Diffusion coefficient of an exclusion process with neighbour-dependent hopping

Each site of an infinite chain is empty (0) or holds a particle (1). Strings of adjacent sites change at these rates:
0100 ⇌ 0010: 2 both ways
1101 ⇌ 1011: 1 both ways
In equilibrium the sites are independent, and 0, 1 have probabilities 2/3, 1/3. Particles are conserved, so there is no gap: if nothing else is conserved, hydrodynamics predicts that a wave of small wave number k relaxes at the rate Dk². Bound the Green–Kubo coefficient D.

Bounds are rounded outwards (lower ones down, upper ones up). Percentages come from the printed bounds, and the one after “at least” is rounded down.

The density is 1/3, and the particle number's variance per site is χ = 2/9. By the Varadhan–Spohn formula, Dχ is the infimum of ΣPc(d + δG)². The sum is over the forward moves, of probability P, rate c and particle displacement d, and δG is the change in any weighted count G of local patterns. G = 0 gives Dχ ≤ (8/81)(2) + (2/81) = 2/9, so D ≤ 1.

Upper bounds. Let N count a pattern, with * for any site. Scaling one count optimally removes b²/A, where b = ΣPc·d·δG and A = ΣPc·δG². For G = N(1*11) − N(11*1), the flux Pc splits by (d, δG) as (1, 0): 358/2187, (1, 1): 112/2187, (1, 2): 16/2187. The distinct gains from a pattern of up to 4 sites that contains no 0, alone or less its mirror image:
G | b | A | D ≤
N(1*11) | 8/243 | 80/2187 | 0.8667
N(1*11) − N(11*1) | 16/243 | 176/2187 | 0.7576

Lower bounds. Take other reversible rates a, of either sign, on the same moves, such that forward minus backward rates in a window equal h(window less its last site) − h(window less its first). Then ΣPa·δG = 0 for every G, and Cauchy–Schwarz gives Dχ ≥ (ΣPad)²/Σ(Pa²/c).
With each rule padded to 4 sites, take a = 1 for 0100→0010, −1 for 1101→1011. Then h = [*1*] − [*11] + [1*1] − [11*], where brackets test a pattern. So Dχ ≥ (2/27)²/(2/27), and D ≥ 1/3.

Optimizing over all patterns, or all such rates, within a window:
sites | independent choices of a | D ≥ | D ≤ | seconds
2 | – | – | 1.000 | <0.01
3 | – | – | 1.000 | <0.01
4 | 1 | 0.3333 | 0.7576 | <0.01
5 | – | – | 0.6842 | 0.01
6 | 1 | 0.3333 | 0.6186 | 0.02
7 | – | – | 0.5769 | 0.08
8 | 2 | 0.3333 | 0.5441 | 0.4
10 | 4 | 0.3333 | – | 1

So 1/3 ≤ D ≤ 0.5441, a width of 39% of the upper bound. The uncorrelated estimate G = 0 is too high by at least 83%. With the same rates at other densities (a on 8 sites, G on 7):
density | bound from G = 0 | D ≥ | D ≤
1/19 | 1.798 | 1.773 | 1.779
1/7 | 1.490 | 1.315 | 1.368
3/5 | 0.6800 | 0.09090 | 0.2573
9/11 | 0.7356 | 0.5903 | 0.6119